Three different atoms in a one-dimensional trap

Atoms A, B and C of masses 1, 4 and 6 move on a continuous line, each in a harmonic trap with ħ = ω = 1. Pairs repel by gδ(x − x′), with g(AB) = 1, g(AC) = 10 and g(BC) = 3. E is the third level of even parity of the internal motion, without the centre of mass's ½.

Bounds are rounded outwards (lower ones down, upper ones up). Gaps come from the printed numbers.

In mass-scaled coordinates this is a plane oscillator, where a pair of reduced mass μ makes a δ line of strength γ = g√μ: 1√(4/5) = 0.89443 for AB, 10√(6/7) = 9.2582 for AC and 3√(12/5) = 4.6476 for BC. Each ordering fills a wedge of angle φ, with cos²φ = (4/5) × (6/7)/1² = 24/35 (34.10°) for BAC, cos²φ = (4/5) × (12/5)/4² = 3/25 (69.73°) for ABC and cos²φ = (6/7) × (12/5)/6² = 2/35 (76.17°) for ACB. Free levels are 1, 3, 3, 3, 5, 5, 5, 5, …, and hard cores on all three pairs give 3 + 180°/76.17° in ACB, so 3 ≤ E ≤ 5.364.

In the free states with (2, 0), (1, 1) and (0, 2) quanta along and across AB, √π V = 0.89443 × [[1, 0, 0], [0, 0, 0], [0, 0, 1/2]] + 9.2582 × [[0.5196, 0.3470, 0.3233], [0.3470, 0.6465, −0.0188], [0.3233, −0.0188, 0.3339]] + 4.6476 × [[0.4016, 0.1471, 0.1584], [0.1471, 0.3168, −0.3768], [0.1584, −0.3768, 0.7816]] ≈ [[7.571, 3.896, 3.729], [3.896, 7.458, −1.925], [3.729, −1.925, 7.171]], with eigenvalues 0.979, 9.228 and 11.993, so first order estimates 3 + 9.228/√π = 8.206, beyond even the hard-core value.

Weinstein weakens each line by letting it act on only n Hermite modes. With G their free resolvent, each negative eigenvalue of 1/γ + G(ε) is a level lifted above ε. Take ε = 3.49 and the mode exp(−x²/2), which leaves 2.99 for the motion across. On one line G = Γ(−1.245)/2Γ(−0.745) = −0.41922. Between lines √π G = Σⱼ C(2j, j) 4⁻ʲ cos²ʲφ/(2j + 1 − ε):
AB and AC: −1/2.49 − (12/35)/0.49 + (216/1225)/1.51 + (864/8575)/3.51 + 0.0605/5.51 + …, so the whole series gives G = −0.52720
AB and BC: −1/2.49 − (3/50)/0.49 + (27/5000)/1.51 + 0.000540/3.51 + 5.67×10⁻⁵/5.51 + …, so G = −0.29356
AC and BC: −1/2.49 − (1/35)/0.49 + (3/2450)/1.51 + (1/17150)/3.51 + 2.92×10⁻⁶/5.51 + …, so G = −0.25901.
On AB, AC and BC, 1/γ + G = [[1.11803 − 0.41922, −0.52720, −0.29356], [−0.52720, 0.10801 − 0.41922, −0.25901], [−0.29356, −0.25901, 0.21517 − 0.41922]], with eigenvalues −0.766, −0.0012 and 0.950. Of four free levels under 3.49, two can stay, so E ≥ 3.49. At 3.54, [[0.763, −0.484, −0.283], [−0.484, −0.247, −0.251], [−0.283, −0.251, −0.140]] lifts one of four, too few.

Rayleigh–Ritz with polynomials in each wedge's polar coordinates gives upper bounds. Gaps are relative to the shift from 3, about 1.62.
n | trial functions | lower | upper | gap | time
1 | hard cores | 3.49 | 5.37 | 116% | 0.13 s
2 | 19 | 4.27 | 4.87 | 37% | 0.15 s
4 | 61 | 4.6130 | 4.6156 | 0.16% | 0.19 s
8 | 127 | 4.61501 | 4.61539 | 0.023% | 0.28 s
16 | 271 | 4.615293 | 4.615389 | 0.0059% | 0.61 s
32 | 433 | 4.615360 | 4.615389 | 0.0018% | 1.5 s
So 4.615360 ≤ E ≤ 4.615389. Eight modes give 4.269 without AB (whose trial ⟨V⟩ is 0.300), 3.846 without AC (whose trial ⟨V⟩ is 0.122) and 3.943 without BC (whose trial ⟨V⟩ is 0.111).

The same methods enclose the other low levels of this symmetry.
level | free | bounds (lower at n = 8) | all cores hard
lowest | 1 | [2.8501, 2.8515] | 1 + 180°/76.17° ≈ 3.363 in ACB
second | 3 | [3.247254, 3.247290] | 1 + 180°/69.73° ≈ 3.581 in ABC
fourth | 3 | [4.7666, 4.7708] | 3 + 180°/69.73° ≈ 5.581 in ABC
fifth | 5 | [5.23279, 5.23291] | 1 + 360°/76.17° ≈ 5.726 in ACB
sixth | 5 | [5.501808, 5.501821] | 1 + 360°/69.73° ≈ 6.163 in ABC

Scaling all couplings:
g(AB), g(AC), g(BC) | lower at n = 16 | upper
0.1, 1, 0.3 | 3.449562 | 3.449586
0.5, 5, 1.5 | 4.247373 | 4.247401
2, 20, 6 | 4.98469 | 4.98505
10, 100, 30 | 5.33236 | 5.33255